A waveguide of width 3 with one bulge

x | 0 | 6 | 8 | 10 | 16 | 22 | 24 | 27 | 33
ceiling | 3 | 0 | −2 | 0 | 3 | 4 | 0 | 0 | 1
floor | 0 | −2 | −3 | −2 | −1 | −2 | −3 | −3 | −2

Two hard walls run straight between these heights, and level beyond them. Bound the eigenvalues λₙ of −∇² below the continuum.

Bounds are rounded outwards (lower ones down, upper ones up), and all levels with the potential V are rounded down. Gaps and percentages come from the printed numbers.

The continuum's edge is π²/9 = 1.096623. A cross-section of width w costs at least V = π²/w², so the lowest level of −f″ + Vf is a lower bound. Trial states f(x) times the local transverse ground state instead see W = V + (π²(a² + ab + b²)/3 + (a − b)²/4)/w², where a and b are the floor's and ceiling's slopes. So every level of −f″ + Wf is an upper bound (Born–Huang).

x | w | a, b | Ww²
0 to 6 | 3 to 2 | −1/3, −1/2 | 127π²/108 + 1/144 = 11.61
6 to 8 | 2 to 1 | −1/2, −1 | 19π²/12 + 1/16 = 15.69
8 to 10 | 1 to 2 | 1/2, 1 | 19π²/12 + 1/16 = 15.69
10 to 16 | 2 to 4 | 1/6, 1/2 | 121π²/108 + 1/36 = 11.09
16 to 22 | 4 to 6 | −1/6, 1/6 | 109π²/108 + 1/36 = 9.989
22 to 24 | 6 to 3 | −1/2, −2 | 11π²/4 + 9/16 = 27.70
24 to 27 | 3 | 0, 0 | π² = 9.870
27 to 33 | 3 | 1/6, 1/6 | 37π²/36 = 10.14

At the energy edge − κ², the solution that decays on the left starts with f′/f = κ. By Sturm, a level lies lower exactly if f has a node or ends with f′/f < −κ. In unit steps, integrate with each step's least V at κ = 0.82, and with its largest W at κ = 0.72. The integration carries unrounded values.

to x | w there | least V | f′/f | largest W | f′/f
1 | 17/6 | 1.097 | 0.820 | 1.447 | 0.896
2 | 8/3 | 1.229 | 0.884 | 1.633 | 1.009
3 | 5/2 | 1.388 | 0.967 | 1.858 | 1.118
4 | 7/3 | 1.579 | 1.062 | 2.133 | 1.236
5 | 13/6 | 1.813 | 1.167 | 2.474 | 1.367
6 | 2 | 2.102 | 1.285 | 2.903 | 1.517
7 | 3/2 | 2.467 | 1.421 | 6.973 | 2.521
8 | 1 | 4.386 | 1.978 | 15.689 | 3.887
9 | 3/2 | 4.386 | 1.990 | 15.689 | 3.887
10 | 2 | 2.467 | 1.457 | 6.973 | 2.536
11 | 7/3 | 1.813 | 1.202 | 2.771 | 1.522
12 | 8/3 | 1.388 | 1.010 | 2.036 | 1.233
13 | 3 | 1.097 | 0.854 | 1.559 | 1.021
14 | 10/3 | 0.888 | 0.722 | 1.232 | 0.846
15 | 11/3 | 0.734 | 0.606 | 0.998 | 0.697
16 | 4 | 0.617 | 0.501 | 0.825 | 0.562
17 | 13/3 | 0.526 | 0.404 | 0.624 | 0.391
18 | 14/3 | 0.453 | 0.309 | 0.532 | 0.246
19 | 5 | 0.395 | 0.213 | 0.459 | 0.097
20 | 16/3 | 0.347 | 0.110 | 0.400 | −0.085
21 | 17/3 | 0.307 | −0.011 | 0.351 | −0.364
22 | 6 | 0.274 | −0.171 | 0.311 | −1.096
23 | 9/2 | 0.274 | −0.401 | 1.368 | −3.774
24 | 3 | 0.487 | −0.559 | 3.078 | node
25 | 3 | 1.097 | −0.010 | 1.097 | –
26 | 3 | 1.097 | 0.548 | 1.097 | –
27 | 3 | 1.097 | 0.759 | 1.097 | –
28 | 3 | 1.097 | 0.808 | 1.127 | –
29 | 3 | 1.097 | 0.818 | 1.127 | –
30 | 3 | 1.097 | 0.820 | 1.127 | –
31 | 3 | 1.097 | 0.820 | 1.127 | –
32 | 3 | 1.097 | 0.820 | 1.127 | –
33 | 3 | 1.097 | 0.820 | 1.127 | –

The first ends above −0.82 with no node, so no level is below 0.4242. The second has a node, so λ₁ ≤ 0.5783. These and finer steps give these levels, where with V only the first is a bound:

step | levels with V | with W
1 | 0.4324, 0.7006, 0.9858 | 0.5725, 0.9590
1/4 | 0.4583, 0.7417, 1.0364 | 0.5383, 0.8997
1/32 | 0.4670, 0.7555, 1.0525 | 0.5296, 0.8845

Cutting off a lead 1.5 widths down with a Robin wall of coefficient κ leaves a tail that costs at least its threshold minus κ². So λₙ is at least the smaller of that and the cut region's n-th level, which finite elements bound by Lehmann–Goerisch. The same functions, with tails that decay at the rate κ, give upper bounds. Binding is the edge minus the upper bound.

n | κ | lower | upper | binding/edge | gap/binding
1 | 0.7602 | 0.518528 | 0.518529 | 52.7% | 0.00017%
2 | 0.4902 | 0.856194 | 0.856195 | 21.9% | 0.00042%

Neumann cuts at x = 0 and 33 leave level 3 at or above 1.132, so exactly two levels lie below the edge. Of the binding energies of the first two, in steps of 1/32, V gives 109% and 142%, and W gives 98% and 88%. The stepped V also has one spurious level.